Is the CCSD density matrix that of any state? Singlet H₃SiAl with Si–H at 3 Å, (6e, 6o)

The model geometry, chosen for the singlet, is C3v, with these bond lengths in Å: Al–Si 2.59; each Si–H 1.50. Angle: H1–Si–H2 106°. From there Si–H1, Si–H2 and Si–H3 are set to 3 Å, the pieces moving rigidly. H is the Coulomb Hamiltonian of 6 electrons in the 6 natural orbitals of a ¹A′ CASSCF/def2-SVP solution, with 12 inner orbitals (10 a′, 2 a″) kept full. This finite model is defined by its integrals in double precision, and its lower bounds say nothing about the continuum.

Orbitals (Cs labels; main atomic weights):
1 (a′): σ(Si–H1); Si 3p 40%, H1 1s 37%
2 (a″): σ(Si–H2, Si–H3); H2/H3 1s 55%, Si 3p 40%
3 (a′): σ(Al–Si, Si–H); H 1s 46%, Si 3p 36%
4 (a′): σ*(Si–H); H 1s 53%, Si 3p 27%
5 (a′): σ*(Si–H1); Si 3p 48%, H1 1s 29%
6 (a″): σ*(Si–H2, Si–H3); Si 3p 48%, H2/H3 1s 44%

The determinant Φ with occupations |222000⟩ lies at −531.8774 hartree. E is H's lowest singlet eigenvalue, in millihartree (mEh) from there, and −E will be called the correlation energy. Which positivity conditions do the CCSD moments break, and does that take the CCSD energy below E?

Energy bounds are rounded outwards (lower ones down, upper ones up), and the Hartree–Fock, MP2, CCSD and CCSD(T) energies towards E. The bounds' gaps, and the percentages that follow, come from the printed numbers.

⟨H⟩ is linear in the one- and two-electron density matrices (the moments), so its minimum under conditions that every state obeys is a lower bound, here certified in interval arithmetic. The minimizing moments are called the optimum. With annihilators a, occupations n = a†a and their total N, ⟨B†B⟩ ≥ 0 for any linear combination B of monomials aa (D), a†a† (Q) or a†a (G). For aaa (T1) or a†aa (T2), the three-electron terms cancel in ⟨B†B + BB†⟩ ≥ 0. The moments are spin-invariant, and obey the sum rules ⟨X(N − 6)⟩ = ⟨XS_z⟩ = 0 for X = 1 or a†a.

Full CI (95 ¹A′ functions) gives a state Ψ with the leading weights |222000⟩ 0.408, |121110⟩ 0.088, |211101⟩ 0.088, |220200⟩ 0.056, |022020⟩ 0.053, |202002⟩ 0.053. Ψ proves E ≤ −244.281 and is numerically exact, so a lower bound's gap to that is its own slack. MP2, CCSD (iterated from the CISD amplitudes) and CCSD(T) are floating-point values for the same H, on the restricted Hartree–Fock solution that Φ relaxes to. Its HOMO–LUMO gap is 0.24 hartree. In mEh from Φ, it lies at −2.745, MP2 at −122.975, CCSD at −265.608 and CCSD(T) at −272.251.

The CCSD moments are symmetrized matrix elements between its left (Λ) and right states. They obey the sum rules and give its energy, but since the two states differ, squares need not be positive. Like the optima, they are uncertified. In this selection, n with no arrow counts both spins, and S is an orbital's spin.
rounded mean of | Ψ | CCSD | DQG+T1+T2 | DQG
n₁, n₂ | 1.508 | 1.090 | 1.510 | 1.523
n₃ | 1.492 | 0.635 | 1.489 | 1.463
n₄ | 0.568 | 1.138 | 0.569 | 0.568
n₅, n₆ | 0.462 | 1.023 | 0.461 | 0.461
a†₅↑a†₅↓a₁↓a₁↑ | −0.271 | −0.499 | −0.271 | −0.309
a†₄↑a†₄↓a₃↓a₃↑ | −0.254 | −0.642 | −0.257 | −0.300
a†₄↑a†₄↓a₁↓a₁↑ | −0.090 | 0.337 | −0.089 | −0.087
S₄·S₅ | −0.087 | −0.088 | −0.088 | −0.086
S₁·S₃ | −0.083 | −0.115 | −0.084 | −0.078

An eigenvalue is the least value of a condition's mean square over B with coefficients of norm 1. For the CCSD moments:
condition | eigenvalue | its operator B
D | −0.69 | 0.68 a₃↓a₃↑ + 0.53 a₄↓a₄↑ − 0.23 a₅↓a₅↑ − 0.23 a₆↓a₆↑ − 0.22 a₁↓a₁↑ + …
Q | −0.65 | 0.66 a†₄↑a†₄↓ + 0.43 a†₃↑a†₃↓ − 0.35 a†₁↑a†₁↓ − 0.35 a†₂↑a†₂↓ − 0.21 a†₅↑a†₅↓ + …
G | −1.5 | 0.34 n₃↑ + 0.34 n₃↓ + 0.26 n₁↑ + 0.26 n₁↓ + 0.26 n₂↑ + …
T1 | −0.91 | 0.75 a₅↑a₄↓a₄↑ − 0.39 a₅↑a₁↓a₁↑ − 0.21 a₄↓a₃↑a₁↑ − 0.21 a₅↑a₂↓a₂↑ + 0.19 a₅↑a₃↓a₃↑ + …
T2 | −1.9 | 0.31 n₃↑a₄↑ − 0.30 n₄↓a₄↑ + 0.29 n₃↓a₄↑ + 0.24 n₁↑a₄↑ + 0.24 n₂↑a₄↑ + …

CCSD violates D, for example on orbitals 3 [σ(Al–Si, Si–H)] and 4 [σ*(Si–H)]. Take B₁ = a₄↓a₄↑ and B₂ = a₃↓a₃↑.
rounded mean of | Ψ | CCSD
B₁†B₁ = n₄↑n₄↓ | 0.156 | 0.275
B₂†B₂ = n₃↑n₃↓ | 0.623 | −0.013
B₁†B₂ = a†₄↑a†₄↓a₃↓a₃↑ | −0.254 | −0.642
The last column's −0.013 for B₂ is already impossible, and the cross term makes it worse. For B = B₁ + B₂, ⟨B†B⟩ = 0.275 − 0.013 − 2×0.642 = −1.022, against 0.271 in Ψ.

CCSD violates Q, for example on orbitals 3 [σ(Al–Si, Si–H)] and 4 [σ*(Si–H)]. Take B₁ = a†₃↑a†₃↓ and B₂ = a†₄↑a†₄↓.
rounded mean of | Ψ | CCSD
B₁†B₁ = (1−n₃↑)(1−n₃↓) = 1 − n₃↑ − n₃↓ + n₃↑n₃↓ | 0.132 | 0.352
B₂†B₂ = (1−n₄↑)(1−n₄↓) = 1 − n₄↑ − n₄↓ + n₄↑n₄↓ | 0.588 | 0.137
B₁†B₂ = a₃↓a₃↑a†₄↑a†₄↓ = a†₄↑a†₄↓a₃↓a₃↑ | −0.254 | −0.642
In the last column the cross term's size exceeds the Cauchy–Schwarz limit √(0.352×0.137) = 0.220. For B = B₁ + B₂, ⟨B†B⟩ = 0.352 + 0.137 − 2×0.642 = −0.795, against 0.212 in Ψ.

CCSD violates G, for example on orbitals 1 [σ(Si–H1)] and 4 [σ*(Si–H)]. Take B₁ = a†₁↑a₄↓ and B₂ = a†₄↑a₁↓.
rounded mean of | Ψ | CCSD
B₁†B₁ = (1−n₁↑)n₄↓ = n₄↓ − n₁↑n₄↓ | 0.098 | −0.092
B₂†B₂ = n₁↓(1−n₄↑) = n₁↓ − n₁↓n₄↑ | 0.568 | −0.116
B₁†B₂ = a†₄↓a₁↑a†₄↑a₁↓ = −a†₄↑a†₄↓a₁↓a₁↑ | 0.090 | −0.337
The last column's −0.116 for B₂ is already impossible, and the cross term makes it worse. For B = B₁ + B₂, ⟨B†B⟩ = −0.092 − 0.116 − 2×0.337 = −0.882, against 0.846 in Ψ.

CCSD violates T1, for example on orbitals 1 [σ(Si–H1)], 2 [σ(Si–H2, Si–H3)] and 3 [σ(Al–Si, Si–H)]. For B = a₃↑a₂↑a₁↑ (braces are anticommutators), {B†, B} = n₁↑n₂↑n₃↑ + (1−n₁↑)(1−n₂↑)(1−n₃↑) = 1 − n₁↑ − n₂↑ − n₃↑ + n₁↑n₂↑ + n₁↑n₃↑ + n₂↑n₃↑ has the mean 0.426 in Ψ, but −0.489 in CCSD.

CCSD violates T2, for example on orbitals 3 [σ(Al–Si, Si–H)], 5 [σ*(Si–H1)] and 6 [σ*(Si–H2, Si–H3)]. For B = a†₃↓a₆↑a₅↑, {B†, B} = (1−n₃↓)n₅↑n₆↑ + n₃↓(1−n₅↑)(1−n₆↑) = n₃↓ − n₃↓n₅↑ − n₃↓n₆↑ + n₅↑n₆↑ has the mean 0.494 in Ψ, but −0.749 in CCSD.

The lower bounds L are:
conditions | L | gap over −E | seconds
DQ | −481.089 | 97% | 0.02
DQG | −252.182 | 3.2% | 0.04
DQG+T1 | −245.886 | 0.66% | 0.08
DQG+T1+T2 | −244.516 | 0.096% | 0.4
Each comes with an identity ⟨H⟩ − L = a sum of squares, which holds for any moments that obey the sum rules. Split by condition, the certificates found give, in mEh:
certificate | moments | D | Q | G | T1 | T2 | rounding | ⟨H⟩ − L
DQ | Ψ | 121.790 | 115.017 | – | – | – | 0.001 | 236.808
DQ | CCSD | 110.196 | 105.284 | – | – | – | 0.001 | 215.481
DQG | Ψ | 2.206 | 0.323 | 5.371 | – | – | 0.001 | 7.901
DQG | CCSD | −17.190 | −6.040 | 9.804 | – | – | 0.000 | −13.426
DQG+T1 | Ψ | 0.095 | 0.033 | 0.383 | 1.092 | – | 0.002 | 1.605
DQG+T1 | CCSD | −6.116 | −7.808 | −27.120 | 21.322 | – | 0.000 | −19.722
DQG+T1+T2 | Ψ | 0.026 | 0.013 | 0.023 | 0.004 | 0.168 | 0.001 | 0.235
DQG+T1+T2 | CCSD | −17.011 | −13.416 | −3.509 | 1.076 | 11.768 | 0.000 | −21.092

DQG already shows that CCSD is below E, and DQG+T1+T2 puts it at least 21.092 mEh below (about 8.6% of −E). The most negative term of the DQG certificate is from D. DQG already shows that CCSD(T) is below E, and DQG+T1+T2 puts it at least 27.735 mEh below (about 11% of −E). MP2 is at least 121.306 mEh above E (about 50% of −E).